Two electrons and a fixed charge of −2 in a trap: a moment bootstrap for the energy, and which identities to add

Electrons 1 and 2 move around a fixed centre of charge −2. Their distances from it are a and b, and from each other u, and ∇ acts on the coordinates of both. A harmonic trap of frequency 0.25 pulls both towards the centre. E is the ground-state energy. In atomic units
  H = −∇²/2 + V, with V = 2/a + 2/b + 1/u + a²/32 + b²/32.
A large variational calculation gives E ≈ 2.55300 (computed). The task is to prove a lower bound without a basis set.

Use Hylleraas's coordinates s = a + b, t = a − b and u. Let p = ab, and let c = (a² + b² − u²)/(2ab) be the cosine of the angle at the centre. So V = 1/u + 2s/p + s²/64 + t²/64, and the configurations are |t| ≤ u ≤ s. The lowest state is unique and has no nodes, so it is a function of s, t and u that is even in t. With Δ = ∇²,
  |∇s|² = 2, |∇t|² = 2, |∇u|² = 2, ∇s·∇t = 0, ∇s·∇u = s(1 − c)/u, ∇t·∇u = t(1 + c)/u, Δs = 2s/p, Δt = −2t/p, Δu = 4/u.

Let ψ be the lowest state, ⟨X⟩ the mean of X with weight |ψ|², and g = ∇ ln ψ. For any function f, ⟨f(H − E)⟩ = 0, which after integrating by parts reads
  ⟨f|g|²/2 + f(V − E) − Δf/4⟩ = 0.
For any vector field Y, integrating by parts gives
  ⟨Y·g + div Y/2⟩ = 0,
where div(h∇v) = ∇h·∇v + hΔv. Here Y and ∇f must stay bounded near the charges, have no jumps, and grow at most like a power, so that no boundary term is left. The bootstrap keeps a few of these identities, forgets that they come from a wave function, and allows any probability distribution of the configuration and of g that satisfies them. The bound is the lowest energy of any allowed distribution. An identity that this distribution already satisfies can't improve it alone. One that it violates may not either, if other distributions tie with it. To prove a bound, add the identities with multipliers, so that f and Y become sums, and κ multiplies the virial theorem, ⟨|g|²/2 − V′/2⟩ = 0, where V′ is the derivative of V with respect to a dilation, which multiplies each term by its degree in length. Completing the square in g gives
  ⟨f(V − E) − κV′/2 − Δf/4 + div Y/2 − |Y|²/(2(f + κ))⟩ ≤ 0, provided that f ≥ 0 and f + κ ≥ 0.
So if the function in these brackets is nowhere negative with E₀ in place of E, then (E − E₀)⟨f⟩ ≥ 0, and E ≥ E₀. “Proved” means that this was verified rigorously for all configurations by Bernstein subdivision. Proved bounds are rounded down, and the gaps and their percentages come from the bounds and E as printed. Limits are for ε → 0⁺, and a vanishing probability can still add to a mean that is large there. The distributions are rounded, so they meet even the kept identities only to within about 3% of their terms.

Each round scans a list of 25 simple identities for single additions, taking each f with its matching Y. It also looks for groups, by adding all the identities up to some degree and, if they gain, dropping the least useful in turn. It sets aside additions that gain too little, are numerically doubtful, or would bring more than 8 new identities or 20 in all. Of the rest it keeps the one with the largest estimate of ln(old gap/new gap)/(n + 1), even if another has a better bound. Here n is the number of identities added, and the gap is to the computed E. Any other additions shown are picked afterwards, and only if their bounds are worse and don't nearly tie. The tests on the distributions also come afterwards, and play no part in the choice.

Start with (1) and (2):
  (1) f = 1: ⟨|g|²⟩/2 + ⟨1/u⟩ + 2⟨s/p⟩ + ⟨s²⟩/64 + ⟨t²⟩/64 − E = 0.
  (2) Y = ∇s: ⟨∇s·g⟩ + ⟨s/p⟩ = 0.
With f = 1 and Y = 0.3∇s, E ≥ 2.13 is proved, which leaves a gap of 0.42 to the computed E.
The allowed distribution with the lowest energy is about this one (computed), which no wave function has:
  probability 1 at s = 6.9, t = 0, u = 6.9 (in line on opposite sides of the centre), with g = −0.3∇s

Round 1. Some of the candidate identities, tested on this distribution with E = 2.13:
  (3) The virial theorem, from ⟨[H, G]⟩ = 0 for the generator G of dilations: ⟨|g|²⟩/2 + ⟨1/u⟩/2 + ⟨s/p⟩ − ⟨s²⟩/64 − ⟨t²⟩/64 = 0.
    Here the left side is 0.090 + 0.072 + 0.580 − 0.744 + 0 ≈ −0.002.
  (4) Y = ∇u: ⟨∇u·g⟩ + 2⟨1/u⟩ = 0.
    Here the left side is −0.600 + 0.290 ≈ −0.310.
  (5) Y = t∇t: ⟨t∇t·g⟩ + 1 − ⟨t²/p⟩ = 0.
    Here the left side is 0 + 1.00 + 0 ≈ 1.00.
  (6) f = s: ⟨s|g|²⟩/2 + ⟨s/u⟩ − ⟨s/p⟩/2 + 2⟨s²/p⟩ + ⟨s³⟩/64 + ⟨st²⟩/64 − E⟨s⟩ = 0.
    Here the left side is 0.6 + 1.0 − 0.3 + 8.0 + 5.1 + 0 − 14.7 ≈ −0.3.
  (7) Y = s∇s: ⟨s∇s·g⟩ + 1 + ⟨s²/p⟩ = 0.
    Here the left side is −4.14 + 1.00 + 4.00 ≈ 0.86.
Adding identities to those kept so far would give (computed):
  (3): no gain (meaning under about 1% of what is left to gain)
  (4), (5), (6) and (7): E ≥ 2.52
  (4): E ≥ 2.18
  (7): E ≥ 2.26
Keep (4), (5), (6) and (7). Leaving one of them out would give, for example (computed):
  (4), (5) and (6) alone: E ≥ 2.33
  (4), (5) and (7) alone: E ≥ 2.43
With f = 1 + 0.064s and Y = (0.26s − 1.22)∇s + 0.255t∇t − 0.25∇u, E ≥ 2.514 is proved, which leaves a gap of 0.039.
The allowed distribution with the lowest energy is about this one (computed), which no wave function has:
  probability 0.7 at s = 8.21, t = 1.96, u = 6.04 (92° apart as seen from the centre), with g = −0.6∇s − 0.328∇t + 0.16∇u
  probability 0.3 at s = 5.03, t = 0, u = 5.03 (in line on opposite sides of the centre), with g = −0.0664∇s + 0.189∇u

Round 2. Some of the candidate identities, tested on this distribution with E = 2.514:
  (8) Y = su∇s: ⟨su∇s·g⟩ + ⟨s²(1 − c)/u⟩/2 + ⟨u⟩ + ⟨s²u/p⟩ = 0.
    Here the left side is −32.0 + 5.5 + 5.7 + 24.0 ≈ 3.2.
  (9) Y = tu∇t: ⟨tu∇t·g⟩ + ⟨t²(1 + c)/u⟩/2 + ⟨u⟩ − ⟨t²u/p⟩ = 0.
    Here the left side is −5.02 + 0.22 + 5.74 − 1.02 ≈ −0.08.
  (10) f = su: ⟨su|g|²⟩/2 + ⟨s(c − 3)/u⟩/2 + ⟨s⟩ − ⟨su/p⟩/2 + 2⟨s²u/p⟩ + ⟨s³u⟩/64 + ⟨st²u⟩/64 − E⟨su⟩ = 0.
    Here the left side is 12 − 2 + 7 − 2 + 48 + 40 + 2 − 106 ≈ −1.
  (3) as above.
    Here the left side is 0.244 + 0.088 + 0.600 − 0.856 − 0.042 ≈ 0.034.
  (11) f = u: ⟨u|g|²⟩/2 − ⟨1/u⟩ + 1 + 2⟨su/p⟩ + ⟨s²u⟩/64 + ⟨t²u⟩/64 − E⟨u⟩ = 0.
    Here the left side is 1.5 − 0.2 + 1.0 + 6.8 + 5.0 + 0.3 − 14.4 ≈ 0.0.
  (12) Y = u∇s: ⟨u∇s·g⟩ + ⟨s(1 − c)/u⟩/2 + ⟨su/p⟩ = 0.
    Here the left side is −3.76 + 0.79 + 3.38 ≈ 0.41.
  (13) Y = s∇u: ⟨s∇u·g⟩ + ⟨s(5 − c)/u⟩/2 = 0.
    Here the left side is −3.20 + 3.29 ≈ 0.09.
Adding identities to those kept so far would give (computed):
  (9): no gain
  (8) and (10): E ≥ 2.526
  (3): E ≥ 2.516
  (11) and (12): E ≥ 2.524
  (13): E ≥ 2.518
Keep (8) and (10). Leaving one of them out would give, for example (computed):
  (8) alone: E ≥ 2.522
  (10) alone: no gain
With f = 1 + 0.046s + 0.003su and Y = (−1.076 + 0.2s + 0.007su)∇s + 0.256t∇t − 0.26∇u, E ≥ 2.525 is proved, which leaves a gap of 0.028.
The allowed distribution with the lowest energy is about this one (computed), which no wave function has:
  probability 0.619 at s = 8.34, t = 2.08, u = 6.77 (106° apart as seen from the centre), with g = −0.636∇s − 0.343∇t + 0.17∇u
  probability 0.34 at s = 5.5, t = 0, u = 4 (93° apart as seen from the centre), with g = −0.135∇s + 0.197∇u
  probability 0.038 at s = 4, t = 0, u = 4 (in line on opposite sides of the centre), with g = 0.133∇s + 0.211∇u
  probability 0.003 at s = 9.4, t = 0, u = 9.4 (in line on opposite sides of the centre), with g = −0.838∇s + 0.15∇u

Round 3. Some of the candidate identities, tested on this distribution with E = 2.525:
  (12) as above.
    Here the left side is −4.13 + 0.77 + 3.30 ≈ −0.06.
  (14) Y = t²∇s: ⟨t²∇s·g⟩ + ⟨st²/p⟩ = 0.
    Here the left side is −2.69 + 1.37 ≈ −1.32.
  (3) as above.
    Here the left side is 0.240 + 0.093 + 0.603 − 0.847 − 0.042 ≈ 0.047.
Adding identities to those kept so far would give (computed):
  (12): E ≥ 2.5269
  (14): E ≥ 2.5333
  (3): E ≥ 2.5266
Keep (14). With f = 1 + 0.021s + 0.003su and Y = (−0.978 + 0.19s + 0.005su − 0.01t²)∇s + 0.232t∇t − 0.25∇u, E ≥ 2.5327 is proved, which leaves a gap of 0.020.
The allowed distribution with the lowest energy is about this one (computed), which no wave function has:
  probability 0.56 at s = 7.33, t = 2.08, u = 5.57 (95° apart as seen from the centre), with g = −0.451∇s − 0.378∇t + 0.196∇u
  probability 0.22 at s = 4.96, t = 0, u = 4.21 (116° apart as seen from the centre), with g = −0.059∇s + 0.214∇u
  probability 0.22 at s = 9.5, t = 0, u = 7.7 (108° apart as seen from the centre), with g = −0.841∇s + 0.18∇u

Round 4. Some of the candidate identities, tested on this distribution with E = 2.5327:
  (11) as above.
    Here the left side is 1.6 − 0.2 + 1.0 + 6.6 + 5.4 + 0.2 − 14.5 ≈ 0.1.
  (12) as above.
    Here the left side is −4.07 + 0.76 + 3.31 ≈ 0.00.
  (15) Y = u∇u: ⟨u∇u·g⟩ + 3 = 0.
    Here the left side is −2.58 + 3.00 ≈ 0.42.
  (13) as above.
    Here the left side is −3.30 + 3.30 ≈ 0.00.
  (3) as above.
    Here the left side is 0.246 + 0.091 + 0.602 − 0.865 − 0.038 ≈ 0.036.
  (16) Y = t²∇u: ⟨t²∇u·g⟩ + ⟨t²(3 + c)/u⟩ = 0.
    Here the left side is −0.92 + 1.27 ≈ 0.35.
Adding identities to those kept so far would give (computed):
  (11), (12) and (15): E ≥ 2.5375
  (13): no gain
  (3): E ≥ 2.5337
  (16): E ≥ 2.5337
Keep (11), (12) and (15). Leaving one of them out would give, for example (computed):
  (11) and (12) alone: E ≥ 2.5354
  (11) and (15) alone: E ≥ 2.5364
With f = 1 + 0.023s + 0.05u + 0.001su and Y = (−1.002 + 0.21s − 0.02u + 0.007su − 0.009t²)∇s + 0.271t∇t + (0.02u − 0.402)∇u, E ≥ 2.537 is proved, which leaves a gap of 0.016.
The allowed distribution with the lowest energy is about this one (computed), which no wave function has:
  probability 0.515 at s = 7.56, t = 2.2, u = 5.38 (85° apart as seen from the centre), with g = −0.485∇s − 0.402∇t + 0.198∇u
  probability 0.26 at s = 5.05, t = 0, u = 4.57 (130° apart as seen from the centre), with g = −0.0941∇s + 0.227∇u
  probability 0.18 at s = 9.33, t = 0, u = 9.33 (in line on opposite sides of the centre), with g = −0.781∇s + 0.12∇u
  probability 0.045 at s = 8.9, t = 0, u = 3.1 (41° apart as seen from the centre), with g = −0.719∇s + 0.245∇u
  probability 0.00000016ε at s = 1000 + ε, t = 1000, u = 1000 (electron 2 at the centre, in line on the same side of the centre), with g = 1.69∇s − 0.25∇t − 0.018∇u

Round 5. Some of the candidate identities, tested on this distribution with E = 2.537:
  (17) Y = su∇u: ⟨su∇u·g⟩ + ⟨s(7 − c)⟩/2 = 0.
    Here the left side is −27.6 + 26.5 ≈ −1.1.
  (3) as above.
    Here the left side is 0.247 + 0.093 + 0.601 − 0.864 − 0.039 ≈ 0.038.
  (9) as above.
    Here the left side is −4.37 + 0.25 + 5.78 − 1.35 ≈ 0.31.
  (13) as above.
    Here the left side is −3.45 + 3.40 ≈ −0.05.
Adding identities to those kept so far would give (computed):
  (17): E ≥ 2.5402
  (3): E ≥ 2.5380
  (9): E ≥ 2.5396
  (13): no gain
Keep (17). With f = 1 + 0.042s + 0.05u and Y = (−1.0568 + 0.21s − 0.05u + 0.0136su − 0.009t²)∇s + 0.29t∇t + (−0.445 + 0.074u − 0.007su)∇u, E ≥ 2.5397 is proved, which leaves a gap of 0.013.
The allowed distribution with the lowest energy is about this one (computed), which no wave function has:
  probability 0.464 at s = 7.32, t = 2.24, u = 5.79 (100° apart as seen from the centre), with g = −0.452∇s − 0.407∇t + 0.196∇u
  probability 0.18 at s = 8.98, t = 0, u = 8.98 (in line on opposite sides of the centre), with g = −0.809∇s + 0.19∇u
  probability 0.12 at s = 4.76, t = 0, u = 4.76 (in line on opposite sides of the centre), with g = −0.009∇s + 0.175∇u
  probability 0.1 at s = 5.2, t = 0, u = 3.4 (82° apart as seen from the centre), with g = −0.0761∇s + 0.228∇u
  probability 0.076 at s = 7.99, t = 0, u = 3.54 (53° apart as seen from the centre), with g = −0.548∇s + 0.252∇u
  probability 0.049 at s = 10.5, t = 0, u = 6.5 (76° apart as seen from the centre), with g = −0.992∇s + 0.25∇u
  probability 0.011 at s = 6.9, t = 1.9, u = 6.9 (in line on opposite sides of the centre), with g = −0.405∇s − 0.337∇t + 0.164∇u

Round 6. Some of the candidate identities, tested on this distribution with E = 2.5397:
  (13) as above.
    Here the left side is −3.42 + 3.39 ≈ −0.03.
  (18) Y = u²∇s: ⟨u²∇s·g⟩ + ⟨s(1 − c)⟩ + ⟨su²/p⟩ = 0.
    Here the left side is −31.0 + 9.6 + 20.6 ≈ −0.8.
  (19) f = t²: ⟨t²|g|²⟩/2 − 1 + ⟨t²/u⟩ + ⟨t²/p⟩ + 2⟨st²/p⟩ + ⟨s²t²⟩/64 + ⟨t⁴⟩/64 − E⟨t²⟩ = 0.
    Here the left side is 0.59 − 1.00 + 0.41 + 0.20 + 2.86 + 1.98 + 0.18 − 6.01 ≈ −0.79.
  (20) Y = st∇t: ⟨st∇t·g⟩ + ⟨s⟩ − ⟨st²/p⟩ = 0.
    Here the left side is −5.81 + 7.30 − 1.43 ≈ 0.06.
  (21) f = s²: ⟨s²|g|²⟩/2 − 1 + ⟨s²/u⟩ − ⟨s²/p⟩ + 2⟨s³/p⟩ + ⟨s⁴⟩/64 + ⟨s²t²⟩/64 − E⟨s²⟩ = 0.
    Here the left side is 17 − 1 + 10 − 4 + 61 + 56 + 2 − 141 ≈ 0.
  (3) as above.
    Here the left side is 0.249 + 0.093 + 0.601 − 0.868 − 0.037 ≈ 0.038.
  (22) Y = s²∇s: ⟨s²∇s·g⟩ + 2⟨s⟩ + ⟨s³/p⟩ = 0.
    Here the left side is −45.4 + 14.6 + 30.6 ≈ −0.2.
Adding identities to those kept so far would give (computed):
  (13): no gain
  (20): no gain
  (3), (13), (18), (19), (20), (21) and (22): E ≥ 2.5451
  (3): E ≥ 2.5408
Keep (3), (13), (18), (19), (20), (21) and (22). Leaving one of them out would give, for example (computed):
  (3), (13), (18), (19), (20) and (21) alone: E ≥ 2.5416
  (13), (18), (19), (20), (21) and (22) alone: E ≥ 2.5415
With f = 1 + 2.08s + 0.6u + 0.05s² + 0.023su − 0.065t², Y = (−2.75 − 1.7s − 0.26u + 0.4s² + 0.196su − 0.17t² − 0.04u²)∇s + (1.359t + 0.4st)∇t + (−0.63 − 0.8s + 0.24u + 0.004su)∇u and κ = 2, E ≥ 2.5448 is proved, which leaves a gap of 0.0082.

With 20 identities, the gap is 1.9% of the first one.